Rydberg blockade on a 27-site patch of the triangular lattice, at detuning Δ = 0

27 atoms sit on a triangular grid of spacing 1 (dots are empty):
   .   .   1   .   .
 .   2   3   4   5   .
   .   6   7   8   .
 9  10  11  12  13  14
  15  16  17  18  19
20  21  22  23  24  25
   .  26   .  27   .
A radius of 1.9 blockades 105 pairs. No such pair may be doubly excited. In units of half the Rabi frequency, H = −Σ σˣᵢ − Δk on the allowed configurations, where k counts excited atoms and Δ = 0. Bound the lowest energy E₀.

Bounds, including those on Hψ/ψ, ⟨k⟩ and the cliques' levels, are rounded outwards (lower ones down, upper ones up). Widths come from the printed bounds.

Keeping the blockade only inside the cliques {1,4,5}, {2,3,6}, {7,8,11,12}, {9,10,15}, {13,14,19}, {16,17,22,23}, {18,24,25,27}, {20,21,26} enlarges the space, which can only lower the energy. Each clique is then a superatom whose drive grows as √size, with lowest level −√4 = −2 and −√3 > −1.733, so E₀ ≥ −3×2 − 5×1.733 = −14.665.

Off-diagonal elements are ≤ 0, so E₀ ≥ min Hψ/ψ for any ψ > 0 (Barta). The N(k) configurations with k excitations leave at most F(k) atoms free to be excited. Take ψ = 0.54ᵏ. Then Hψ/ψ (last column) is lowest for an excited set that leaves the most free:
k | N | such a set | its free atoms | F | −k/0.54 − 0.54F ≥
0 | 1 | {} | {1…27} | 27 | −14.58
1 | 27 | {1} | {6,8…27} | 21 | −13.2
2 | 246 | {2,4} | {9,11,13…27} | 17 | −12.89
3 | 956 | {2,4,9} | {11,13,14,17,18,19,21…27} | 13 | −12.58
4 | 1662 | {1,6,15,26} | {8,13,14,17,18,19,24,25,27} | 9 | −12.27
5 | 1347 | {2,4,9,11,21} | {13,14,19,23,24,25,27} | 7 | −13.04
6 | 509 | {1,6,8,15,17,26} | {19,25,27} | 3 | −12.74
7 | 84 | {1,6,8,15,17,19,26} | {27} | 1 | −13.51
8 | 3 | {1,6,8,15,17,19,26,27} | {} | 0 | −14.82
So this ψ gives E₀ ≥ −14.82. From above, ψ = 0.45ᵏ weights the rows by N×0.2025ᵏ, mostly k = 0 (3.60%), k = 1 (19.68%), k = 2 (36.31%), k = 3 (28.57%), k = 4 (10.06%) and k = 5 (1.65%). The unrounded weights give ⟨k⟩ ≥ 2.2729, so E₀ ≤ −(2/0.45)⟨k⟩ ≤ −10.10.

Now let ψ be any function of k. Barta gives E₀ ≥ −12.69 if every ratio r(k) = ψ(k+1)/ψ(k) has F(k)r(k) ≤ 12.69 − k/r(k−1). Rounding each down:
  r(0) = 12.69/27 → 0.47
  r(1) = (12.69 − 1/0.47)/21 → 0.50296
  r(2) = (12.69 − 2/0.50296)/17 → 0.51256
  r(3) = (12.69 − 3/0.51256)/13 → 0.52592
  r(4) = (12.69 − 4/0.52592)/9 → 0.56492
  r(5) = (12.69 − 5/0.56492)/7 → 0.54845
  r(6) = (12.69 − 6/0.54845)/3 → 0.58335
  r(7) = (12.69 − 7/0.58335)/1 → 0.69034
and finally 12.69 − 8/0.69034 ≈ 1.1 ≥ 0. This is a tridiagonal eigenproblem with squared off-diagonals (k+1)F(k) = 27, 42, 51, 52, 45, 42, 21, 8. Rayleigh's upper bound replaces F(k) by its mean (k+1)N(k+1)/N(k), giving 27, 2²×246/27 ≈ 36.4, 3²×956/246 ≈ 35.0, 4²×1662/956 ≈ 27.8, 5²×1347/1662 ≈ 20.3, 6²×509/1347 ≈ 13.6, 7²×84/509 ≈ 8.09, 8²×3/84 ≈ 2.29.

Or each excited atom brings its own factor:
atoms | neighbours | factor | true occupation ≈
1, 20, 25 | 1: {2,3,4,5,7} | 0.56 | 0.09
2, 5, 9, 14, 26, 27 | 2: {1,3,6,7,10} | 0.56 | 0.19
3, 4, 15, 19, 21, 24 | 3: {1,2,4,6,7,8,11} | 0.56 | 0.09
6, 8, 10, 13, 22, 23 | 6: {2,3,4,7,9,10,11,12,16} | 0.56 | 0.05
11, 12, 17 | 11: {3,6,7,8,10,12,15,16,17,18,22} | 0.56 | 0.09
7, 16, 18 | 7: {1…6,8,10,11,12,13,17} | 0.21 | 0.01
Of the 4835 configurations, none is worse than the first of these three:
  {7,16,18} excited, none free: −3/0.21 ≥ −14.286
  {3,5,10,12,14,20,22,24} excited, none free: −8/0.56 ≥ −14.286
  none excited, all free: −24×0.56 − 3×0.21 ≥ −14.070
So E₀ ≥ −14.286, against −14.82 with one factor.

Barta's and Rayleigh's bounds, each optimized separately, with parameters counted after symmetry and widths relative to the 10.4871 that driving provably gains:
  ψ(k), from the two tridiagonal eigenvalues (8 parameters): [−12.6896, −10.1568], 24%
  a factor per excited atom (6 parameters): [−14.1775, −10.3979], 36%
  × a function of k (13 parameters, 0.1 s): [−12.2318, −10.4207], 17%
  × a factor per free atom (19 parameters, 0.2 s): [−10.8927, −10.4797], 3.9%
  × pair factors at distance 2 in the blockade graph (46 parameters, 0.8 s): [−10.5982, −10.4855], 1.1%
  eigenvector (all 4835 configurations): [−10.4872, −10.4871]

Elsewhere ψ(k) gives [−5.33, −4.91] at Δ = −4, [−21.60, −17.86] at Δ = 2 and [−160.41, −160.11] at Δ = 20. For large Δ the ends approach −8Δ − 8/Δ and −8Δ − 2.29/Δ.